Rydberg blockade on a 22-site fragment of the body-centred cubic lattice, at detuning Δ = 0

Among 22 atoms, the blockaded pairs are 1–3, 1–4, 1–7, 1–8, 2–11, 3–10, 3–11, 3–12, 4–10, 4–12, 4–13, 5–13, 6–11, 6–14, 7–11, 7–12, 7–14, 7–15, 8–12, 8–13, 8–15, 8–16, 9–13, 9–16, 11–17, 11–18, 12–18, 12–19, 13–19, 13–20, 14–17, 14–18, 14–21, 15–18, 15–19, 15–21, 15–22, 16–19, 16–20, 16–22. No such pair may be doubly excited. In units of half the Rabi frequency, H = −Σ σˣᵢ − Δk on the allowed configurations, where k counts excited atoms and Δ = 0. Bound the lowest energy E₀.

Bounds, including those on Hψ/ψ, ⟨k⟩ and the cliques' levels, are rounded outwards (lower ones down, upper ones up). Widths come from the printed bounds.

Keeping the blockade only inside the cliques {1,8}, {2,11}, {3}, {4,10}, {5,13}, {6,14}, {7}, {9,16}, {12,19}, {15,21}, {17}, {18}, {20}, {22} enlarges the space, which can only lower the energy. Each clique is then a superatom whose drive grows as √size, with lowest level −√2 > −1.415 and −√1 = −1, so E₀ ≥ −8×1.415 − 6×1 = −17.32.

Off-diagonal elements are ≤ 0, so E₀ ≥ min Hψ/ψ for any ψ > 0 (Barta). The N(k) configurations with k excitations leave at most F(k) atoms free to be excited. Take ψ = 0.8ᵏ. Then Hψ/ψ (last column) is lowest for an excited set that leaves the most free:
k | N | F | −k/0.8 − 0.8F ≥
0 | 1 | 22 | −17.6
1 | 22 | 20 | −17.25
2 | 191 | 18 | −16.9
3 | 877 | 17 | −17.35
4 | 2438 | 15 | −17
5 | 4498 | 13 | −16.65
6 | 5921 | 12 | −17.1
7 | 5875 | 10 | −16.75
8 | 4545 | 9 | −17.2
9 | 2761 | 7 | −16.85
10 | 1289 | 6 | −17.3
11 | 442 | 4 | −16.95
12 | 104 | 3 | −17.4
13 | 15 | 1 | −17.05
14 | 1 | 0 | −17.5
So this ψ gives E₀ ≥ −17.60. From above, ψ = 1.1ᵏ weights the rows by N×1.21ᵏ ≈ 1, 26.6, 280, 1554, 5226, 11,667, 18,583, 22,310, 20,884, 15,351, 8672, 3598, 1024, 179, 14.4. The unrounded weights give ⟨k⟩ ≥ 7.300, so E₀ ≤ −(2/1.1)⟨k⟩ ≤ −13.27.

Now let ψ be any function of k. Barta gives E₀ ≥ −16.97 if every ratio r(k) = ψ(k+1)/ψ(k) has F(k)r(k) ≤ 16.97 − k/r(k−1). Rounding each down:
  r(0) = 16.97/22 → 0.771
  r(1) = (16.97 − 1/0.771)/20 → 0.783
  r(2) = (16.97 − 2/0.783)/18 → 0.8
  r(3) = (16.97 − 3/0.8)/17 → 0.777
  r(4) = (16.97 − 4/0.777)/15 → 0.788
  r(5) = (16.97 − 5/0.788)/13 → 0.817
  r(6) = (16.97 − 6/0.817)/12 → 0.802
  r(7) = (16.97 − 7/0.802)/10 → 0.824
  r(8) = (16.97 − 8/0.824)/9 → 0.806
  r(9) = (16.97 − 9/0.806)/7 → 0.829
  r(10) = (16.97 − 10/0.829)/6 → 0.817
  r(11) = (16.97 − 11/0.817)/4 → 0.876
  r(12) = (16.97 − 12/0.876)/3 → 1.09
  r(13) = (16.97 − 13/1.09)/1 → 5.043
and finally 16.97 − 14/5.043 ≈ 14 ≥ 0. This is a tridiagonal eigenproblem with squared off-diagonals (k+1)F(k) = 22, 40, 54, 68, 75, 78, 84, 80, 81, 70, 66, 48, 39, 14. Rayleigh's upper bound replaces F(k) by its mean (k+1)N(k+1)/N(k), giving 22, 2²×191/22 ≈ 34.7, 3²×877/191 ≈ 41.3, 4²×2438/877 ≈ 44.5, 5²×4498/2438 ≈ 46.1, 6²×5921/4498 ≈ 47.4, 7²×5875/5921 ≈ 48.6, 8²×4545/5875 ≈ 49.5, 9²×2761/4545 ≈ 49.2, 10²×1289/2761 ≈ 46.7, 11²×442/1289 ≈ 41.5, 12²×104/442 ≈ 33.9, 13²×15/104 ≈ 24.4, 14²×1/15 ≈ 13.1.

Or each excited atom brings its own factor:
atoms | neighbours | factor | true occupation ≈
2, 5 | 2: {11} | 0.87 | 0.50
6, 9, 17, 20 | 6: {11,14} | 0.87 | 0.49
10 | 10: {3,4} | 0.5 | 0.08
21, 22 | 21: {14,15} | 0.87 | 0.49
1 | 1: {3,4,7,8} | 0.5 | 0.01
3, 4 | 3: {1,10,11,12} | 0.87 | 0.37
18, 19 | 18: {11,12,14,15} | 0.87 | 0.49
7, 8 | 7: {1,11,12,14,15} | 0.87 | 0.46
14, 16 | 14: {6,7,17,18,21} | 0.5 | 0.002
11, 13 | 11: {2,3,6,7,17,18} | 0.5 | 0.001
12 | 12: {3,4,7,8,18,19} | 0.5 | 0.002
15 | 15: {7,8,18,19,21,22} | 0.5 | 0.001
Of the 28,980 configurations, none is worse than the first of these three:
  none excited, all free: −8×0.5 − 14×0.87 ≥ −16.180
  {2…9,17…22} excited, none free: −14/0.87 ≥ −16.092
  {2,5…9,17…22} excited, {3,4,10} free: −12/0.87 − 2×0.87 − 0.5 ≥ −16.034
So E₀ ≥ −16.180, against −17.60 with one factor.

Barta's and Rayleigh's bounds, each optimized separately, with parameters counted after symmetry and widths relative to the 14.2022 that driving provably gains:
  ψ(k), from the two tridiagonal eigenvalues (14 parameters): [−16.9625, −13.3200], 26%
  a factor per excited atom (12 parameters, 0.1 s): [−16.1246, −14.1921], 14%
  × a function of k (25 parameters, 0.5 s): [−15.3012, −14.1933], 7.8%
  × a factor per free atom (36 parameters, 2 s): [−14.3470, −14.2017], 1.0%
  × second-neighbour pair factors (69 parameters, 10 s): [−14.2697, −14.2019], 0.48%
  eigenvector (all 28,980 configurations): [−14.2023, −14.2022]

Elsewhere ψ(k) gives [−4.97, −4.50] at Δ = −4, [−35.70, −33.48] at Δ = 2 and [−280.71, −280.65] at Δ = 20. For large Δ the ends approach −14Δ − 14/Δ and −14Δ − 13.1/Δ.